Weighted Anderson clusters for a spin-½ Heisenberg strip with four sites and one pentagon per cell

Each cell n ∈ ℤ has spins aₙ, bₙ, cₙ and dₙ of length ½ (ħ = 1), and

H = Σₙ [aₙ·bₙ + dₙ·aₙ₊₁ + aₙ·aₙ₊₁ + bₙ·cₙ + cₙ·dₙ].

Bound the ground-state energy per cell, e, by sharing each coupling among its copies in a finite cluster, equally and then optimally.

Gaps come from the printed, rounded bounds.

If the translates of K add up to H, then e is at least K's lowest level. All bounds are verified and rounded outwards. On the consecutive sites a₁, b₁, c₁, d₁, a₂ (written a₁…a₂), equal shares give

K = a₁·b₁ + d₁·a₂ + a₁·a₂ + b₁·c₁ + c₁·d₁.

The sectors of K begin at −(3 + 2√5)/4 ≈ −1.86803 for total spin ½ (5 multiplets), −0.559 for 3/2 (4) and 1.25 for 5/2 (1). So e ≥ −1.869.

On a₁…a₃, equal shares give

K = (1/2) (a₁·b₁ + a₂·b₂ + d₁·a₂ + d₂·a₃ + a₁·a₂ + a₂·a₃ + b₁·c₁ + b₂·c₂ + c₁·d₁ + c₂·d₂).

The sectors of K begin at −1.8375 for total spin ½ (42 multiplets), −1.639 for 3/2 (48), −0.868 for 5/2 (27), −0.076 for 7/2 (8) and 1.25 for 9/2 (1). So e ≥ −1.838.

The lowest multiplet has ⟨a₁·b₁⟩ = −0.66 and ⟨a₂·b₂⟩ = −0.22; ⟨d₁·a₂⟩ = −0.22 and ⟨d₂·a₃⟩ = −0.66; ⟨b₁·c₁⟩ = −0.09 and ⟨b₂·c₂⟩ = −0.66; ⟨c₁·d₁⟩ = −0.66 and ⟨c₂·d₂⟩ = −0.09. To first order, moving part of a positive coupling to a copy with a higher mean raises the level. Optimizing and rounding gives

K = 0.4 a₁·b₁ + 0.6 a₂·b₂ + 0.6 d₁·a₂ + 0.4 d₂·a₃ + 0.5 a₁·a₂ + 0.5 a₂·a₃ + 0.5 b₁·c₁ + 0.5 b₂·c₂ + 0.5 c₁·d₁ + 0.5 c₂·d₂.

The sectors of K begin at −1.7941 for total spin ½, −1.695 for 3/2, −0.958 for 5/2, −0.195 for 7/2 and 1.25 for 9/2. So e ≥ −1.795. This cluster's −1.790 in the table below uses the shares before rounding.

Matrix-product states of bond dimension χ give e ≤ −1.640 (χ = 2), −1.717 (χ = 4), −1.754 (χ = 8) and −1.756 (χ = 16 to 48). For 13 of the 30 clusters tried, picked by their results, the table has the lower bound with equal shares, that level's total spin, and the bound with optimized shares. A gap is the distance to −1.756 as a fraction of |e| ≈ 1.756.

cluster | spins | states | equal shares | total spin | gap | optimized | gap | time
a₁…a₂ | 5 | 32 | −1.869 | degenerate | 6.4% | −1.869 | 6.4% | 0.01 s
a₁…b₂ | 6 | 64 | −1.955 | 1 | 11% | −1.869 | 6.4% | 0.02 s
d₁…b₃ | 7 | 128 | −2.055 | ½ | 17% | −1.869 | 6.4% | 0.04 s
c₁…b₃ | 8 | 256 | −2.117 | 1 | 21% | −1.868 | 6.4% | 0.07 s
a₁…a₃ | 9 | 512 | −1.838 | ½ | 4.7% | −1.790 | 1.9% | 0.06 s
a₁…b₃ | 10 | 1024 | −1.872 | 0 | 6.6% | −1.790 | 1.9% | 0.1 s
a₁…c₃ | 11 | 2048 | −1.904 | ½ | 8.4% | −1.789 | 1.9% | 0.2 s
b₁…d₃ | 11 | 2048 | −2.019 | ½ | 15% | −1.868 | 6.4% | 0.3 s
c₁…a₄ | 11 | 2048 | −1.904 | ½ | 8.4% | −1.789 | 1.9% | 0.2 s
d₁…b₄ | 11 | 2048 | −1.926 | ½ | 9.7% | −1.788 | 1.8% | 0.1 s
c₁…b₄ | 12 | 4096 | −1.963 | 0 | 12% | −1.788 | 1.8% | 0.5 s
a₁…a₄ | 13 | 8192 | −1.814 | ½ | 3.3% | −1.775 | 1.1% | 0.4 s
a₁…b₄ | 14 | 16384 | −1.838 | 0 | 4.7% | −1.774 | 1.0% | 1 s

So −1.774 ≤ e ≤ −1.756. The lower bound comes from the row a₁…b₄, by a separate certificate that is not printed. Optimized, a₁…a₃ already beats the −1.814 of 13 spins with equal shares. The cluster b₁…d₃, which cuts a₁·b₁, a₁·a₂ on the left and d₃·a₄, a₃·a₄ on the right, leaves an optimized gap of 0.112, which is 3.5 times the 0.032 of d₁…b₄, which cuts a₁·a₂, c₁·d₁ on the left and a₄·a₅, b₄·c₄ on the right.

On a₁…b₄, the rounded shares below, listed from left to right, prove e ≥ −1.775. This cluster's −1.774 in the table above uses the shares before rounding. At the optimum, some state of the lowest level gives all copies of a term one mean. The means are uncertified.

term | copies' means at equal shares | new shares | common mean at the optimum | trial state
aₙ·bₙ | 0.001, −0.06, −0.18, −0.53 | 0.15, 0.44, 0.39, 0.02 | −0.413 | −0.617
dₙ·aₙ₊₁ | −0.27, −0.58, −0.37 | 0.32, 0.47, 0.21 | −0.365 | −0.185
aₙ·aₙ₊₁ | −0.61, −0.17, −0.18 | 0.23, 0.49, 0.28 | −0.166 | −0.126
bₙ·cₙ | −0.60, −0.68, −0.52 | 0.21, 0.46, 0.33 | −0.387 | −0.177
cₙ·dₙ | −0.34, −0.21, −0.39 | 0.26, 0.47, 0.27 | −0.443 | −0.652

Periodic rings have the uncertified energies per cell −1.7513 for 3 cells (above [−1.774, −1.756]) and −1.7597 for 4 (inside).

With coupling J on cₙ·dₙ, the cluster a₁…a₃ has these rounded best shares. The upper bounds use χ ≤ 16.

J | equal-share bound | shares of aₙ·bₙ | dₙ·aₙ₊₁ | aₙ·aₙ₊₁ | bₙ·cₙ | cₙ·dₙ | e ≥ | e ≤
0.25 | −1.798 | 0.2, 0.8 | 0.9, 0.1 | 0.5, 0.5 | 0.3, 0.7 | 0.1, 0.15 | −1.731 | −1.702
0.5 | −1.787 | 0.2, 0.8 | 0.9, 0.1 | 0.5, 0.5 | 0.3, 0.7 | 0.2, 0.3 | −1.727 | −1.704
1.5 | −2.156 | 0.1, 0.9 | 0.55, 0.45 | 0.5, 0.5 | 0.35, 0.65 | 0.6, 0.9 | −2.113 | −2.098
2 | −2.514 | 0.1, 0.9 | 0.5, 0.5 | 0.5, 0.5 | 0.4, 0.6 | 0.8, 1.2 | −2.472 | −2.454